Ground state of 26 particles with the Coulomb repulsion 1/r on an open cylinder

26 identical classical particles lie on the cylinder ρ = 1, 0 ≤ z ≤ 1 (ρ is the distance from the z axis). Each of the 325 pairs adds v = 1/r, with r the straight-line distance. Enclose the lowest energy E₀ over all configurations.

Bounds, including the cost of any other n, are rounded outwards (lower ones down, upper ones up). Gaps come from the printed bounds.

The tangent in r² at r = 1.61 gives v ≥ 0.93167 − 0.11981r² (rounded outwards). All points lie in a ball of squared radius 1.25, so Σ_pairs r² ≤ 845, and E₀ ≥ 201.5. A regular 26-gon at ρ = 1 has the distances 0.241, 0.479, 0.709, 0.929, 1.136, 1.326, 1.497, 1.646, 1.771, 1.87, 1.942, 1.985, 2. Unrounded, they give v = 4.15, 2.09, 1.41, 1.08, 0.880, 0.754, 0.668, 0.608, 0.565, 0.535, 0.515, 0.504, 0.500, so E₀ ≤ 365.

The best of 600 numerical descents (point group D13d), with its particles grouped by place on the meridian, and with distances and energies from the unrounded positions:
particles | ρ | z | azimuths φ (°) | nearest r | Σv within
13 | 1 | 0 | 0 28 55 83 111 138 166 194 222 249 277 305 332 | 0.479 | 72.34729
13 | 1 | 1 | 14 42 69 97 125 152 180 208 235 263 291 318 346 | 0.479 | 72.34729
Pairs between rows add 108.60564. The total, verified and rounded up, gives E₀ ≤ 253.3003.

Let K(x, x′) = Σ_m K_m(s, s′) cos m(φ − φ′), s being the place on the meridian. If each K_m is a positive semidefinite form in a few functions of s, then Σ_ij K, with i = j included, is a sum of squares. Subtracting it and sharing the one-body terms among the pairs gives E₀ ≥ 325 min [v − 2K(x, x′) + W(x) + W(x′)] with W = −K(x, x)/25. With functions adapted to the trial configuration above, a semidefinite program picks K at sampled positions, and the minimum is then bounded rigorously on small cells that cover all positions. Its dual, the relaxed optimum, is a pair distribution that no configuration need have. The table gives its (uncertified) particle count and mean z in zones cut midway between the rows above. Gaps are relative to 26a|v′(a)| = 54.3, with a = 0.479 the median nearest distance.
functions for m = 0, 1, … | relaxed optimum | lower bound | gap | seconds
3 2 2 2 | 13.01 at ≈0, 12.99 at 1 | 236.7 | 31% | 6.3
4 3 3 2 2 2 1 | 13.01 at ≈0, 12.99 at 1 | 247.48 | 11% | 6.3
5 4 4 4 4 3 3 2 2 1 | 13 at ≈0, 13 at 1 | 252.417 | 1.6% | 8.6
7 6 6 5 5 5 5 5 4 4 3 3 2 2 | 13 at ≈0, 13 at 1 | 253.2885 | 0.022% | 11

A harmonic costs nothing on a thin ring where its own sum vanishes. On the trial's first row of 13, the unrounded angles give Σ_ij cos m(φ − φ′) = 0, 0, 0, 0, 0, 0, 0, 0, 0, 0, 0, 0, 169 for m = 1 to 13. Most of the best kernel's gap of 0.0118 is lost in passing from sampled positions to whole cells.

The number n of particles with z < 0.5 is 13 in the trial and 13 in the best kernel's relaxed optimum. Once n is fixed, pairs with two, one or no particles there can have separate minima. For n = 13 a new kernel gives 78 × 0.78119615 + 169 × 0.77768414 + 78 × 0.7811704 ≥ 253.2932. One more kernel is made for n = 0 to 12 together and one for n = 14 to 26 together (24 s in all), and each n takes the best bound from any kernel, the earlier ones included:
n | E, at least
0 to 10 | 255.1481
11 | 254.5095
12 | 253.8142
13 | 253.2932
14 | 253.7724
15 | 254.4724
16 to 26 | 255.1177
Every ground state thus has n = 13, and any other n costs at least 0.47 more. In all, 253.2932 ≤ E₀ ≤ 253.3003, a gap of 0.013% against the tangent's 95%.